Rydberg blockade on a 14-site patch of the maple-leaf lattice, at detuning Δ = 1

14 atoms sit on a triangular grid of spacing 1 (dots are empty):
   1   .   2   .   .
 3   4   5   6   .
   .   .   7   8   9
 .   .  10  11  12
   .  13  14   .   .
A radius of 1.3 blockades 23 pairs: 1–3, 1–4, 2–5, 2–6, 3–4, 4–5, 5–6, 5–7, 6–7, 6–8, 7–8, 7–10, 7–11, 8–9, 8–11, 8–12, 9–12, 10–11, 10–13, 10–14, 11–12, 11–14, 13–14. No such pair may be doubly excited. In units of half the Rabi frequency, H = −Σ σˣᵢ − Δk on the allowed configurations, where k counts excited atoms and Δ = 1. Bound the lowest energy E₀.

Bounds, including those on Hψ/ψ, ⟨k⟩ and the cliques' levels, are rounded outwards (lower ones down, upper ones up). Widths come from the printed bounds.

Keeping the blockade only inside the cliques {1,3,4}, {2,5,6}, {7,10,11}, {8,9,12}, {13,14} enlarges the space, which can only lower the energy. Each clique is then a superatom whose drive grows as √size, with lowest level −(1 + √(1 + 4×3))/2 > −2.303 and −(1 + √(1 + 4×2))/2 = −2, so E₀ ≥ −4×2.303 − 2 = −11.212.

Off-diagonal elements are ≤ 0, so E₀ ≥ min Hψ/ψ for any ψ > 0 (Barta). The N(k) configurations with k excitations leave at most F(k) atoms free to be excited. Take ψ = 0.77ᵏ. Then Hψ/ψ (last column) is lowest for an excited set that leaves the most free:
k | N | such a set | its free atoms | F | −k/0.77 − k − 0.77F ≥
0 | 1 | {} | {1…14} | 14 | −10.78
1 | 14 | {1} | {2,5…14} | 11 | −10.77
2 | 68 | {1,2} | {7…14} | 8 | −10.76
3 | 140 | {9,11,13} | {1…6} | 6 | −11.52
4 | 113 | {1,9,11,13} | {2,5,6} | 3 | −11.51
5 | 20 | {1,2,7,9,13} | {} | 0 | −11.5
So this ψ gives E₀ ≥ −11.52. From above, ψ = 0.8ᵏ weights the rows by N×0.64ᵏ ≈ 1, 8.96, 27.9, 36.7, 19.0, 2.15. The unrounded weights give ⟨k⟩ ≥ 2.733, so E₀ ≤ −(1 + 2/0.8)⟨k⟩ ≤ −9.56.

Now let ψ be any function of k. Barta gives E₀ ≥ −11.33 if every ratio r(k) = ψ(k+1)/ψ(k) has F(k)r(k) ≤ 11.33 − k − k/r(k−1). Rounding each down:
  r(0) = 11.33/14 → 0.809
  r(1) = (11.33 − 1 − 1/0.809)/11 → 0.826
  r(2) = (11.33 − 2 − 2/0.826)/8 → 0.863
  r(3) = (11.33 − 3 − 3/0.863)/6 → 0.808
  r(4) = (11.33 − 4 − 4/0.808)/3 → 0.793
and finally 11.33 − 5 − 5/0.793 ≈ 0.025 ≥ 0. This is a tridiagonal eigenproblem with squared off-diagonals (k+1)F(k) = 14, 22, 24, 24, 15. Rayleigh's upper bound replaces F(k) by its mean (k+1)N(k+1)/N(k), giving 14, 2²×68/14 ≈ 19.4, 3²×140/68 ≈ 18.5, 4²×113/140 ≈ 12.9, 5²×20/113 ≈ 4.42.

Or each excited atom brings its own factor:
atoms | neighbours | factor | true occupation ≈
1, 3 | 1: {3,4} | 0.77 | 0.23
2 | 2: {5,6} | 0.86 | 0.50
9 | 9: {8,12} | 0.92 | 0.45
13 | 13: {10,14} | 0.92 | 0.44
4 | 4: {1,3,5} | 0.77 | 0.17
12 | 12: {8,9,11} | 0.86 | 0.17
14 | 14: {10,11,13} | 0.86 | 0.17
5 | 5: {2,4,6,7} | 0.73 | 0.06
6 | 6: {2,5,7,8} | 0.73 | 0.08
10 | 10: {7,11,13,14} | 0.47 | 0.03
7 | 7: {5,6,8,10,11} | 0.86 | 0.32
8 | 8: {6,7,9,11,12} | 0.47 | 0.03
11 | 11: {7,8,10,12,14} | 0.92 | 0.19
Of the 356 configurations, none is worse than the first of these three:
  {2,7,12,14} excited, {1,3,4} free: −4 − 4/0.86 − 3×0.77 ≥ −10.962
  {2,4,7,12,14} excited, none free: −5 − 4/0.86 − 1/0.77 ≥ −10.950
  {1,2,7,12,14} excited, none free: −5 − 1/0.77 − 4/0.86 ≥ −10.950
So E₀ ≥ −10.962, against −11.52 with one factor.

Barta's and Rayleigh's bounds, each optimized separately, with parameters counted after symmetry and widths relative to the 4.931 that driving provably gains below −5:
  ψ(k), from the two tridiagonal eigenvalues (5 parameters): [−11.3238, −9.5935], 35%
  a factor per excited atom (13 parameters): [−10.9276, −9.8750], 21%
  × a function of k (17 parameters): [−10.6940, −9.8815], 16%
  × a factor per free atom (26 parameters): [−10.1369, −9.9251], 4.3%
  × pair factors at distance 2 in the blockade graph (44 parameters, 0.2 s): [−10.0427, −9.9271], 2.3%
  eigenvector (all 356 configurations): [−9.9311, −9.9310]

Eigenvectors also give E₀ ≥ −9.1921 at Δ = 0.75 and −10.733 at 1.25. By concavity in Δ, the ground state's ⟨k⟩ lies between 4(9.931 − 9.1921) = 2.9556 and 4(10.733 − 9.931) = 3.208.